Building the Kantorovich potential of five electrons on 13 sites of a triangular lattice

A finite lattice model has five electrons, at most one per site. Along two unit vectors at 60°, the sites are A (5,0), B (2,1), C (3,1), D (4,1), E (0,2), F (1,2), G (2,2), H (3,2), J (4,2), K (5,2), L (0,3), M (1,3), P (4,3):

          A
     B C D
  E F G H J K
   L M     P

The Coulomb pair energy 100/r is rounded to w = 100, 58, 50, 38, 33, 29, 28, 25, 23, 22, 20 at squared distances r² = 1, 3, 4, 7, 9, 12, 13, 16, 19, 21, 25. The mean occupations are ρ = A 0.3, B 0.2, C 0.2, D 0.3, E 0.3, F 0.4, G 0.3, H 0.3, J 0.4, K 0.7, L 0.8, M 0.4, P 0.4. A plan is a mixture of configurations (lists of occupied sites) with these means, and V is the least mean repulsion of any plan. No quantum state with these occupations has less.

The pair energies are
   B   C   D  E   F   G   H   J   K   L   M   P
A 38  58 100 23  29  38  50  58  50  23  28  38
B    100  50 58 100 100  58  38  28  50  58  29
C        100 38  58 100 100  58  38  38  50  38
D            28  38  58 100 100  58  29  38  50
E               100  50  33  25  20 100  58  22
F                   100  50  33  25 100 100  28
G                       100  50  33  58 100  38
H                           100  50  38  58  58
J                               100  28  38 100
K                                    22  28 100
L                                       100  25
M                                            33

Given any potential u on the sites, call a configuration's repulsion minus its sum of u its net energy. If c is the lowest of the 1287 net energies, averaging gives V ≥ c + Σ u_i ρ_i. Start from the Hartree potential Σ_{j≠i} w_ij ρ_j, rounded: u = A 197, B 261, C 277, D 270, E 235, F 289, G 299, H 288, J 280, K 195, L 209, M 274, P 230. The lowest is BDEMP, with c = 424 − 261 − 270 − 235 − 274 − 230 = −846, so V ≥ −846 + 1227.2 = 381.2.

If every lowest configuration has at most k electrons in a set S, but ρ(S) > k, raising u on S by δ gains δ(ρ(S) − k), until a fuller configuration ties. Each step scans many sets for an S with a large gain. It lists the configurations that are lowest, then one that ties with them soonest and its present net energy.
1. S = KL has ρ = 1.5 but gets none from BDEMP. BDEKM has 1 there, at 424 − 261 − 270 − 235 − 195 − 274 = −811, so δ = 35. Now u = (197, 261, 277, 270, 235, 289, 299, 288, 280, 230, 244, 274, 230), c = −846, V ≥ 433.7.
2. S = KLP has ρ = 1.9 but gets 1 from BDEKM, BDEMP. DGKLP has 3 there, at 471 − 270 − 299 − 230 − 244 − 230 = −802, so δ = 44/2 = 22. Now u = (197, 261, 277, 270, 235, 289, 299, 288, 280, 252, 266, 274, 252), c = −868, V ≥ 453.5.
3. S = AGHJLM has ρ = 2.5 but gets at most 2 from BDEKM, BDEMP, DGKLP. ABHKL has 3 there, at 407 − 197 − 261 − 288 − 252 − 266 = −857, so δ = 11. Now u = (208, 261, 277, 270, 235, 289, 310, 299, 291, 252, 277, 285, 252), c = −890, V ≥ 459.
4. S = BDFJM has ρ = 1.7 but gets 1 from ABHKL, ABHLP, DGKLP. BDKLM has 3 there, at 461 − 261 − 270 − 252 − 277 − 285 = −884, so δ = 6/2 = 3. Now u = (208, 264, 277, 273, 235, 292, 310, 299, 294, 252, 277, 288, 252), c = −893, V ≥ 461.1.
5. S = AEFGJLMP has ρ = 3.3 but gets at most 3 from ABHKL, ABHLP, BDKLM, CEJKM, DGKLP. AFHLP has 4 there, at 439 − 208 − 292 − 299 − 277 − 252 = −889, so δ = 4. Now u = (212, 264, 277, 273, 239, 296, 314, 299, 298, 252, 281, 292, 256), c = −905, V ≥ 462.3.
6. S = ABEFGKLM has ρ = 3.4 but gets 3 from ABHLP, AFHLP, AGJLP, CEJKM, DEGLP, DGKLP. AFHKL has 4 there, at 437 − 212 − 296 − 299 − 252 − 281 = −903, so δ = 2. Now u = (214, 266, 277, 273, 241, 298, 316, 299, 298, 254, 283, 294, 256), c = −911, V ≥ 463.1.
7. S = FGM has ρ = 1.1 but gets at most 1 from ABHLP, AFHKL, AFHLP, AGJLP, CEJKM, DEGKL, DEGLP, DGKLP. DEGKM has 2 there, at 471 − 273 − 241 − 316 − 254 − 294 = −907, so δ = 4. Now u = (214, 266, 277, 273, 241, 302, 320, 299, 298, 254, 283, 298, 256), c = −915, V ≥ 463.5.
8. S = BDFJ has ρ = 1.3 but gets 1 from AFHKL, AFHLP, AGJLP, CEJKM, DEGKL, DEGKM, DEGLP, DGKLP. BDLMP has 2 there, at 462 − 266 − 273 − 283 − 298 − 256 = −914, so δ = 1. Now u = (214, 267, 277, 274, 241, 303, 320, 299, 299, 254, 283, 298, 256), c = −916, V ≥ 463.8.

No set is short now, yet the lowest configurations still can't be mixed into ρ. Maximizing over all potentials at once, a linear program, gives u = (209, 262, 272, 255, 242, 304, 320, 285, 285, 255, 289, 304, 257), c = −905 and V ≥ 464.8. Its lowest configurations do yield a plan, which attains that bound:
probability | configuration | repulsion | sum of u
0.3 | AFHLP | 29 + 50 + 23 + 38 + 50 + 100 + 28 + 38 + 58 + 25 = 439 | 1344
0.2 | BJKLM | 38 + 28 + 50 + 58 + 100 + 28 + 38 + 22 + 28 + 100 = 490 | 1395
0.1 | CEJKM | 38 + 58 + 38 + 50 + 25 + 20 + 58 + 100 + 38 + 28 = 453 | 1358
0.1 | CFJKL | 58 + 58 + 38 + 38 + 33 + 25 + 100 + 100 + 28 + 22 = 500 | 1405
0.1 | DEGKL | 28 + 58 + 58 + 29 + 50 + 20 + 100 + 33 + 58 + 22 = 456 | 1361
0.1 | DEGKM | 28 + 58 + 58 + 38 + 50 + 20 + 58 + 33 + 100 + 28 = 471 | 1376
0.1 | DGKLP | 58 + 58 + 29 + 50 + 33 + 58 + 38 + 22 + 100 + 25 = 471 | 1376
Hence V = 0.3·439 + 0.2·490 + 0.1·453 + 0.1·500 + 0.1·456 + 0.1·471 + 0.1·471 = 464.8, which is 148.67 below the mean field, Σ_{i<j} w_ij ρ_i ρ_j = 613.47. Relative to that 148.67, the gap was 56% initially, 7.6% after step 2, 2.5% after step 4, 1.1% after step 6 and 0.67% after step 8.

Other starting points would have given:
trial potential | u, rounded | lowest | V ≥ | gap
zero | 0, 0, 0, 0, 0, 0, 0, 0, 0, 0, 0, 0, 0 | ABEMP | 385 | 54%
the Fermi–Amaldi potential, 4/5 of Σ_{j≠i} w_ij ρ_j | 158, 209, 222, 216, 188, 231, 239, 231, 224, 156, 167, 219, 184 | BDEMP | 389.8 | 50%
the potential of ρ less the one unit of charge nearest the site (its own first) | 144, 181, 197, 200, 165, 229, 229, 218, 220, 165, 189, 214, 170 | AFHLP | 451.3 | 9.1%